Weighted clusters for the spin-1/2 XY model on a six-coordinated trigonal net, J = (1, 0.2, 0.6), Δ = 0

Spins 1/2 sit on an infinite six-coordinated trigonal net. Its 3D cell has three sites (A1 to A3), and A2(0,−1,0) is A2 shifted by (0,−1,0) cells. Each cell's nine bonds form three symmetry classes:
class 1, J₁ = 1: A1–A2(0,−1,0), A1–A3(0,0,1), A2–A3(−1,0,0) (making chains)
class 2, J₂ = 0.2: A1–A2, A1–A3, A2–A3 (making triangles)
class 3, J₃ = 0.6: A1–A2(1,−1,1), A1–A3(−1,−1,1), A2–A3(−1,1,1) (making chains)
H = Σ J (SˣᵢSˣⱼ + SʸᵢSʸⱼ + Δ SᶻᵢSᶻⱼ) counts each bond once, with Δ = 0 and ħ = 1. Bound the ground-state energy per site, e.

Bounds are rounded outwards (lower ones down, upper ones up). Unless stated otherwise, gaps and percentages come from the printed numbers.

Let t₁, t₂, t₃ be the means of ⟨SˣSˣ + SʸSʸ⟩ over each class and z₁, z₂, z₃ those of ⟨SᶻSᶻ⟩ over each class. Then e = t₁ + 0.2 t₂ + 0.6 t₃. One bond splits by its total Sᶻ, with levels −0.5, 0.5, 0 in class 1; −0.1, 0.1, 0 in class 2; −0.3, 0.3, 0 in class 3. Term by term, e ≥ −0.5 − 0.1 − 0.3 = −0.9000.

Any state bounds e from above. These repeat a unit along the given cell vectors, perhaps with commuting or disjoint gates on top, so that interval arithmetic can evaluate them on the infinite lattice.
optimized unit | repeated by | e ≤
six unentangled spins | (1,1,0) (1,0,1) (0,1,1) | −0.35 + 10⁻⁶
six spins with 18 commuting gates exp(−iθSᶻSᶻ), one a bond, in local axes | (1,1,0) (1,0,1) (0,1,1) | −0.3920
one 12-site cluster | (1,1,−2) (1,0,1) (0,1,1) | −0.3825
one 12-site cluster joined by three 4-site gates | (1,0,1) (1,0,−1) (0,2,0) | −0.3917

For Anderson's cluster bound, spread one cell's total couplings, 3 for t₁, 0.6 for t₂, 1.8 for t₃, 0 for z₁, 0 for z₂ and 0 for z₃, over the matching terms in a cluster, to make an operator W. Averaged over its symmetry copies, ⟨W⟩ = 3e in the ground state, so e ≥ λ/3 for its lowest eigenvalue λ. The weights can be tuned, and other terms added with weights that cancel over equivalent places, since neither changes that average. These are five of 38 clusters tried with tuned weights, each the best trade-off of bound and simplicity in its size range, except IV, picked as a weaker contrast:
I, A1 with four of its six neighbours and two further sites: A1, A2(0,−1,0), A3(0,0,1), A2(1,−1,1), A3(−1,−1,1), A2(0,−1,1), A3(0,−1,1)
II, a pentagon with four of its 19 neighbours: A1, A2, A1(0,1,0), A3(−1,0,1), A2(0,−1,0), A3(−1,0,0), A3(0,0,1), A1(−1,0,0), A2(0,0,1)
III, a pentagon with seven of its 19 neighbours: A1, A2, A1(0,1,0), A3(−1,0,1), A2(0,−1,0), A3, A3(−1,0,0), A3(0,0,1), A1(−1,0,0), A2(0,0,1), A1(−1,0,−1), A2(1,0,1)
IV, a class-2 triangle with six of its twelve neighbours and three further sites: A1, A2, A3, A1(0,1,0), A1(0,0,−1), A2(1,0,0), A2(0,−1,0), A3(−1,0,0), A3(0,0,1), A1(0,1,−1), A2(1,−1,0), A3(−1,0,1)
V, a pentagon with nine of its 19 neighbours: A1, A2, A1(0,1,0), A3(−1,0,1), A2(0,−1,0), A3, A3(−1,0,0), A3(0,0,1), A1(−1,0,0), A2(0,0,1), A1(−1,0,−1), A2(1,0,1), A3(−1,−1,0), A3(0,1,1)

The table has certified lower bounds on e, with the number of free weights in brackets. The gap is from a row's best bound to the best trial state's energy, relative to that energy's magnitude, 0.3920.
cluster | sites | bonds by class | equal weights | tuned weights | added pair terms | added four-site terms | gap | seconds
I | 7 | 4+1+2 | −0.4955 | −0.4742 (2) | −0.4611 (4) | −0.4603 (6) | 17% | 0.2
II | 9 | 6+3+2 | −0.4820 | −0.4487 (6) | −0.4278 (16) | not run | 9.1% | 0.4
III | 12 | 8+5+4 | −0.4821 | −0.4387 (12) | −0.4228 (36) | not run | 7.9% | 3
IV | 12 | 6+3+6 | −0.5021 | none free | −0.4708 (4) | not run | 20% | 0.7
V | 14 | 10+5+4 | −0.4711 | −0.4242 (14) | −0.4128 (56) | not run | 5.3% | 28
On V, tuned weights close 59% of the gap from −0.4711 and added pair terms 14%. The 9 sites of II beat the 12 of IV by 0.043.

Number the sites of III from 1 to 12. Each row's terms share its weight evenly.
for | terms | equal weight | mean in a ground state of that W | tuned weight
t₁ | 1–5, 2–3 | 0.75 | −0.271 | 0.93
t₁ | 1–8, 2–7 | 0.75 | −0.342 | 0.62
t₁ | 4–9, 4–10 | 0.75 | −0.315 | 1.19
t₁ | 7–11, 8–12 | 0.75 | −0.321 | 0.26
t₂ | 1–2 | 0.12 | 0.170 | 0.18
t₂ | 1–6, 2–6 | 0.24 | −0.258 | −0.01
t₂ | 7–9, 8–10 | 0.24 | 0.167 | 0.43
t₃ | 3–4, 4–5 | 0.9 | −0.256 | 1.46
t₃ | 3–12, 5–11 | 0.9 | −0.308 | 0.34
z₁ | 1–5, 2–3 | 0 | −0.062 | −0.16
z₁ | 1–8, 2–7 | 0 | −0.115 | −0.43
z₁ | 4–9, 4–10 | 0 | −0.071 | 0.74
z₁ | 7–11, 8–12 | 0 | −0.103 | −0.15
z₂ | 1–2 | 0 | 0.011 | 0
z₂ | 1–6, 2–6 | 0 | −0.047 | −0.05
z₂ | 7–9, 8–10 | 0 | 0.010 | 0.05
z₃ | 3–4, 4–5 | 0 | −0.044 | −0.01
z₃ | 3–12, 5–11 | 0 | −0.085 | 0.01
Equal weights let t₂ be −0.258 on 1–6 but 0.170 on the equivalent 1–2. Tuning gives these two terms the weights −0.0050 and 0.18, and both means become 0.101 in a mixture of the tuned W's lowest states. For total Sᶻ = 0, 1, 2, 3, 4, W's lowest levels are −1.3159, −1.3158, −1.2950, −1.2572, −1.1314, and no other sector goes below the least of them. With these rounded weights, interval Cholesky factorization proves W ≥ −1.3159, so e ≥ −0.4387.

That optimum still tells apart operators that the lattice makes equivalent. Added terms equalize the sets (a), (b) and (c) in turn, each the best of up to four tried, using seven of the 24 further free weights.
set | added terms | mean just before its turn | weight
(a) | SˣSˣ + SʸSʸ on 1–4, 2–4 | 0.159 | −0.69
(a) | SˣSˣ + SʸSʸ on 3–8, 5–7 | 0.156 | −0.03
(a) | SˣSˣ + SʸSʸ on 3–10, 5–9 | 0.223 | 0.72
(b) | SˣSˣ + SʸSʸ on 1–7, 2–8 | −0.141 | 0.09
(b) | SˣSˣ + SʸSʸ on 1–10, 2–9 | −0.192 | −0.19
(b) | SˣSˣ + SʸSʸ on 3–6, 5–6 | −0.144 | 0.1
(c) | SˣSˣ + SʸSʸ on 1–3, 2–5 | −0.201 | −0.28
(c) | SˣSˣ + SʸSʸ on 4–7, 4–8 | −0.176 | 0.22
(c) | SˣSˣ + SʸSʸ on 6–7, 6–8 | −0.163 | 0.05
(c) | SˣSˣ + SʸSʸ on 9–11, 10–12 | −0.196 | 0.01
The 18 earlier weights are now 0.47, 0.52, 1.97, 0.04, 0.11, 0.14, 0.35, 1.78, 0.02, −0.28, −0.44, 0.68, 0.04, −0.01, −0.03, 0.04, −0.13, 0.13. With this rounding, W ≥ −1.2833, so e ≥ −0.4278, a gain of 0.0109. With unrounded weights, the three steps bring 71%, 19% and 10% of the gain. The table's −0.4228 comes from a separate certificate, with all 36 free weights tuned to seven decimals.

The best lower bound is the table's entry for V with added pair terms, whose certificate isn't printed. So −0.4128 ≤ e ≤ −0.3920, which is 0.0420 to 0.0628 below the unentangled state's −0.35. Diagonalizing 12 sites with periods (1,1,2) (1,−1,0) (0,1,−1) gives an uncertified −0.4129, which the lower bound rules out for the infinite lattice.
uncertified mean | optimum of cluster V | best trial state | difference × coefficient in e
t₁ | −0.2997 | −0.2866 | 0.0131
t₂ | 0.1697 | 0.2066 | 0.0074
t₃ | −0.2450 | −0.2445 | 0.0003
z₁ | −0.0726 | −0.0593 | 0.0000
z₂ | 0.0133 | 0.0070 | 0.0000
z₃ | −0.0350 | −0.0282 | 0.0000
The last column adds up to 0.0208, which is cluster V's gap.

Retuning cluster III, without added terms, at other values of Δ gives these bounds, beside some of its uncertified means:
Δ | e ≥ | z₁ | z₂ | z₃
−0.6 | −0.3814 | −0.06 | 0.05 | −0.03
−0.4 | −0.3970 | −0.07 | 0.03 | −0.03
−0.2 | −0.4163 | −0.09 | 0.02 | −0.04
0.2 | −0.4639 | −0.11 | −0.0003 | −0.05
0.4 | −0.4923 | −0.11 | −0.01 | −0.05
0.8 | −0.5582 | −0.13 | −0.02 | −0.08
Used as a trial state at another Δ, the original ground state has energy e + (z₁ + 0.2 z₂ + 0.6 z₃)(Δ), which can't be below that row's bound. Since e ≤ −0.3920, Δ = 0.8 gives z₁ + 0.2 z₂ + 0.6 z₃ ≥ (−0.5582 + 0.3920)/0.8 ≥ −0.208 and Δ = −0.6 gives z₁ + 0.2 z₂ + 0.6 z₃ ≤ (−0.3814 + 0.3920)/(−0.6) ≤ −0.017.